A Peierls distortion of the Kondo lattice model on the stub chain at n = 1

Spin-½ electrons move on an infinite one-dimensional lattice with sites A, B, C, D, E and F in each cell. Each site i also has a localized spin ½, labelled i′. Each cell's bonds, with the far end's cell offset in brackets, are of two types:
  α (backbone): A–B, B–D, D–E, E–A(1)
  β (stubs): A–C, D–F
Coordination numbers are 3 for A and D, 2 for B and E, and 1 for C and F.

  H = −Σ_bonds t T_ij + Σ_sites J_K S_i·S_i′,

with T_ij = Σ_σ (c†_iσ c_jσ + h.c.) and S_i the spin at i. Here t = 1 and J_K = 3. There is n = 1 electron per site, and e is the ground-state energy per site. A static distortion multiplies t by 1 + u on A–B and E–A(1), and by 1 − u on B–D and D–E, at an elastic cost Ku² per site, with |u| ≤ 1. For which K does the minimum of Φ = e(u) + Ku² provably lie at u ≠ 0, and where?

Bounds on e, Φ and |u| are rounded outwards (lower ones down, upper ones up), and the limits on K down. Gaps come from the printed numbers.

Lower bounds come from Anderson's argument. In a symmetry-averaged state equivalent terms have equal means, so one cell of H has the same mean as any cluster operator h with the same total coefficient for each type of term. That mean is at least the lowest level of h over all particle numbers, or the sum of these if several clusters share h. The equivalent sites are A ~ D, B ~ E and C ~ F. At u ≠ 0 only the symmetries that keep the distortion count, so some types split. The coefficients are optimized on the sites A0 B0 C0 (I) and B0 D0 F0 (II), and then on A0 B0 C0 D0 F0, in 1 s a point. Sites are named by position, so B1 is site B of cell 1. Upper bounds are from matrix-product states of bond dimension up to 56. The gap between the two is given relative to the energy 0.229 that the undistorted trial state gains over uncorrelated sites, filled at random so as to minimize just the on-site terms. At u = 0 these have energy −2.250.

At u = 0, with sites numbered from 1 as listed, the coefficients on three sites round to
  h on I = −2 T_12 − T_13 + 3 S_1·S_1′ + 3 S_2·S_2′ + 3 S_3·S_3′.
  h on II = −2 T_12 − T_23 + 3 S_2·S_2′ + 3 S_1·S_1′ + 3 S_3·S_3′.
With 0, 1, 2, … electrons the lowest levels are about 0.00, −3.97, −6.39, −8.002, −6.39, −3.97, 0.00 on I; 0.00, −3.97, −6.39, −8.002, −6.39, −3.97, 0.00 on II. The proved minima give e ≥ [−8.0022 − 8.0022]/6 ≥ −2.668.

At u = 0.5, the coefficients on three sites round to
  h on I = −3 T_12 − T_13 + 3 S_1·S_1′ + 5.91 S_2·S_2′ + 3 S_3·S_3′.
  h on II = −T_12 − T_23 + 0.09 S_1·S_1′ + 3 S_2·S_2′ + 3 S_3·S_3′.
The levels are about 0.00, −6.10, −8.87, −10.711, −8.87, −6.10, 0.00 on I; 0.00, −3.11, −5.11, −5.304, −5.11, −3.11, 0.00 on II. The proved minima give e ≥ [−10.7111 − 5.3037]/6 ≥ −2.670.

The table's other lower bounds, including all those on 5 sites, come from separate certificates that are not shown. Unless stated otherwise, what follows uses the better lower bound in each row.
u | lower bound, 3 sites | lower bound, 5 sites | upper bound | gap
0 | −2.668 | −2.538 | −2.479 | 26%
0.1 | −2.668 | −2.541 | – | –
0.2 | −2.668 | −2.549 | −2.486 | 28%
0.3 | −2.668 | −2.563 | −2.495 | 30%
0.4 | −2.669 | −2.582 | −2.507 | 33%
0.5 | −2.670 | −2.607 | −2.522 | 37%
0.6 | −2.674 | −2.636 | −2.541 | 41%
0.8 | −2.716 | −2.708 | −2.588 | 52%
1 | −2.796 | −2.796 | – | –

The lattice distorts if some trial state has Φ below the lower bound at u = 0:
  u = 0.2: −2.486 is too high
  u = 0.3: −2.495 is too high
  u = 0.4: −2.507 is too high
  u = 0.5: −2.522 is too high
  u = 0.6: (−2.538 + 2.541)/0.6² proves it for K < 0.008
  u = 0.8: (−2.538 + 2.588)/0.8² proves it for K < 0.078
So u ≠ 0 for every K < 0.078. The bound from three sites would prove nothing. If the trial energy at u = 0 were exact, the limit would be 0.177.

A symmetry reverses u, and e is concave in u since H is linear in it. So between grid points e lies above the chords of the lower bounds. At K = 0.063 the best trial state has Φ ≤ −2.588 + 0.063 × 0.8² ≤ −2.547.
range of u | slope of the chord | Φ is at least | verdict
0 to 0.1 | −0.03 | −2.541 | excluded
0.1 to 0.2 | −0.08 | −2.5465 | excluded
0.2 to 0.3 | −0.14 | −2.558 | possible
0.3 to 0.4 | −0.19 | −2.572 | possible
0.4 to 0.5 | −0.25 | −2.592 | possible
0.5 to 0.6 | −0.29 | −2.614 | possible
0.6 to 0.8 | −0.36 | −2.668 | possible
0.8 to 1 | −0.44 | −2.733 | possible
Solving for the crossings, and rounding outwards, leaves 0.2 ≤ |u| ≤ 1.

At K = 0.043, u = 0.8 gives Φ ≤ −2.560, which leaves 0.3 ≤ |u| ≤ 1. At K = 0.1, u = 0.8 gives Φ ≤ −2.524, which leaves every u. At K = 0.4, u = 0 gives Φ ≤ −2.479, which leaves |u| ≤ 0.69.